Choosing moments to bound the energy of isoquinoline in the Pariser–Parr–Pople model

The molecule is C₉H₇N, with the SMILES c1ccc2cnccc2c1. Its 10 heavy atoms, numbered in that order, have one π orbital each, and the 11 bonds are 1–2–…–10, 1–10 and 4–9. The Hamiltonian is H = −t Σ hᵢⱼ + Σ εᵢnᵢ + U Σ nᵢ↑nᵢ↓ + Σ Vᵢⱼ(nᵢ − 1)(nⱼ − 1), where hᵢⱼ = Σσ (c†ᵢσ cⱼσ + h.c.) hops along a bond. Here t = 2.4 eV and U = 11.13 eV. The site energy εᵢ is −2 eV on nitrogen 6, and 0 elsewhere. The geometry is idealized as flat, with bonds of 1.4 Å and regular rings. The last sum has each pair of atoms once. At r Å apart, Vᵢⱼ is the Mataga–Nishimoto form U/(1 + Ur/14.4) rounded to 0.01 eV, which at the shortest distances gives 5.35 eV at 1.40 Å, 3.87 eV at 2.425 Å and 3.52 eV at 2.80 Å.

E₀ is the lowest energy of this finite lattice model with 10 π electrons. Which of 10 families of constraints raise a lower bound on it most cheaply?

Bounds are rounded outwards (lower ones down, upper ones up), and in the table of candidates, shares between 1.5% and 2% are rounded down. Unless stated otherwise, gaps and percentages come from the printed numbers.

The Hückel levels are −5.726, −4.401, −3.193, −2.682, −1.581, 1.296, 2.104, 3.078, 3.648 and 5.457 eV, so 10 free electrons close a shell below a gap of 2.877 eV, at a total of −35.17 eV. With the interaction, the best determinant found, which breaks spin symmetry with |n↑ − n↓| up to 0.45, gives E₀ ≤ −20.115 eV, and a Lanczos vector of spin 0 over 63,504 determinants gives E₀ ≤ −22.431 eV. Their difference, 2.316 eV, serves as the correlation energy.

A ground state makes the matrix ⟨A†B⟩ positive semidefinite for A, B in any list of operators, and has ⟨A†(Σnᵢ − 10)⟩ = 0, so the least ⟨H⟩ under these conditions is a lower bound. The first list has 1, cᵢσ, nᵢ, nᵢ↑nᵢ↓, cᵢ↑cᵢ↓, the spins Sᵢ and their adjoints. Averaging over spin rotations leaves 335 unknown moments, and the bound is −34.840 eV. No state has the optimal moments found. They make atom 1 empty, single and double with probabilities p₀ = 0.000, p₁ = 1.000 and p₂ = 0.000, for which Cauchy–Schwarz limits √(⟨h₁₂⟩² + ⟨h₁,₁₀⟩²) to √(8p₁)(√p₀ + √p₂) = 0.00, yet they have √(1.206² + 1.449²) = 1.89.

At atom 4 the equations of motion are
  [c₄↑, H] = −2.4c₃↑ − 2.4c₅↑ − 2.4c₉↑ + 11.13n₄↓c₄↑ + φc₄↑,
  [n₄↓c₄↑, H] = 11.13n₄↓c₄↑ + φn₄↓c₄↑ − 2.4(n₄↓c₃↑ − S⁻₄c₃↓ + c†₃↓c₄↑c₄↓) − 2.4(n₄↓c₅↑ − S⁻₄c₅↓ + c†₅↓c₄↑c₄↓) − 2.4(n₄↓c₉↑ − S⁻₄c₉↓ + c†₉↓c₄↑c₄↓),
where φ = 5.35(n₃ − 1) + 5.35(n₅ − 1) + 5.35(n₉ − 1) + 3.87(n₂ − 1) + … is the potential of the other atoms.
They suggest some of these 10 candidates, each taken together with adjoints, spin-rotated images and i ↔ j:
- Hubbard operators: nᵢ↓cᵢ↑ on the 10 atoms
- bond hops: c†ᵢσ cⱼσ′ on the 11 bonds
- spin-dressed electrons: Sᶻᵢcⱼ↑ + S⁻ᵢcⱼ↓ on the 11 bonds
- charge-dressed electrons: nᵢcⱼ↑ on the 11 bonds
- exchange operators: Sᵢ·Sⱼ on the 11 bonds
- assisted hops: Σσ (nᵢ,−σ − ½)c†ᵢσ cⱼσ on the 11 bonds
- distant spin dressings: Sᶻᵢcₖ↑ + S⁻ᵢcₖ↓ on the 14 pairs i, k two bonds apart
- distant charge dressings: nᵢcₖ↑ on the 14 pairs i, k two bonds apart
- two-site density matrices: ρ ⪰ 0 on the 11 bonds
- three-site density matrices: ρ ⪰ 0 on the 14 connected triples

Each round tries every candidate left. The table gives the share of the remaining gap that it closes, and in brackets the moments that it adds. Of those that close at least 2% and a third of the round's largest share, the best per added moment is kept. A row ends when its family is kept, and too large means over 3500 moments. Nothing tried in round 6 reaches 2%, so we stop there. Figures for sets whose bounds aren't printed use unrounded values.

candidate | round 1 | round 2 | round 3 | round 4 | round 5 | round 6
Hubbard operators | 73% (135)
bond hops | 82% (492) | 50% (470)
spin-dressed electrons | 0% (415) | 14% (558) | 30% (516)
charge-dressed electrons | 48% (415) | 51% (558) | 24% (516) | 33% (858)
exchange operators | 0% (231) | 0% (231) | 0.1% (341) | 0.3% (313) | <0.1% (285) | 0.1% (243)
assisted hops | 35% (867) | 1% (820) | 17% (1162) | 12% (1120) | 6% (1036) | too large
distant spin dressings | 0% (602) | 7% (748) | 13% (684) | 10% (1152) | too large | too large
distant charge dressings | 0% (582) | 25% (728) | 5% (664) | 11% (1170) | too large | too large
two-site density matrices | 24% (33) | 3% (0) | 1.8% (0) | 10% (0) | 1% (0) | 0% (0)
three-site density matrices | 63% (1027) | 32% (952) | 17% (826) | 25% (714) | 13% (588)

round | added | moments | largest block | seconds for the kept set | E₀ ≥ | gap/correlation energy
1 | Hubbard operators | 470 | 20 | 0.2 | −25.785 | 145%
2 | bond hops | 940 | 42 | 1.7 | −24.122 | 73%
3 | spin-dressed electrons | 1456 | 42 | 2.5 | −23.611 | 51%
4 | charge-dressed electrons | 2314 | 64 | 13 | −23.218 | 34%
5 | three-site density matrices | 2902 | 64 | 20 | −23.113 | 29%

The distant charge dressings work together with the Hubbard operators: they raise the bound by under 0.001 eV in round 1, but by 0.830 eV in round 2. Once the Hubbard operators are in, the gain from bond hops falls from 10.180 eV to 1.663 eV. Leaving one family out of the final set multiplies its gap by 1.56 (Hubbard operators), 1.47 (bond hops), 1.64 (spin-dressed electrons), 1.29 (charge-dressed electrons) and 1.15 (three-site density matrices).

Here are some uncertified moments of the optima found, beside the trial state's. Some spin correlations are left out.

moment | round 1 | round 2 | round 5 | trial state
⟨n₁⟩ | 0.995 | 0.997 | 0.993 | 0.994
⟨n₂⟩ | 0.998 | 0.999 | 0.997 | 0.999
⟨n₃⟩ | 0.995 | 0.996 | 0.994 | 0.995
⟨n₄⟩ | 1.001 | 1.003 | 1.000 | 1.002
⟨n₅⟩ | 0.932 | 0.930 | 0.930 | 0.923
⟨n₁↑n₁↓⟩ | 0.154 | 0.138 | 0.149 | 0.160
⟨n₂↑n₂↓⟩ | 0.155 | 0.139 | 0.151 | 0.162
⟨n₃↑n₃↓⟩ | 0.141 | 0.132 | 0.146 | 0.157
⟨n₄↑n₄↓⟩ | 0.178 | 0.165 | 0.175 | 0.186
⟨n₅↑n₅↓⟩ | 0.114 | 0.105 | 0.119 | 0.126
⟨h₁₂⟩ | 1.186 | 1.132 | 1.105 | 1.082
⟨h₁,₁₀⟩ | 1.297 | 1.265 | 1.293 | 1.343
⟨h₂₃⟩ | 1.297 | 1.265 | 1.293 | 1.344
⟨h₃₄⟩ | 1.063 | 1.052 | 1.032 | 0.992
⟨h₄₅⟩ | 1.065 | 1.056 | 1.038 | 1.003
⟨S₁·S₂⟩ | – | – | −0.243 | −0.211
⟨S₁·S₁₀⟩ | – | – | −0.327 | −0.323
⟨S₂·S₃⟩ | – | – | −0.327 | −0.323
⟨S₃·S₄⟩ | – | – | −0.207 | −0.171

The mean occupations per one-electron orbital, each rounded on its own, are:

level | round 1 | round 2 | round 5 | trial state
−5.726 | 1.977 | 1.967 | 1.955 | 1.952
−4.401 | 1.955 | 1.932 | 1.927 | 1.926
−3.193 | 1.933 | 1.915 | 1.915 | 1.907
−2.682 | 1.915 | 1.874 | 1.863 | 1.888
−1.581 | 1.762 | 1.727 | 1.776 | 1.832
1.296 | 0.232 | 0.271 | 0.221 | 0.166
2.104 | 0.099 | 0.142 | 0.147 | 0.116
3.078 | 0.064 | 0.080 | 0.083 | 0.094
3.648 | 0.045 | 0.064 | 0.073 | 0.074
5.457 | 0.019 | 0.028 | 0.040 | 0.044

With the multipliers checked in interval arithmetic, the families kept give −23.113 ≤ E₀ ≤ −22.431 eV.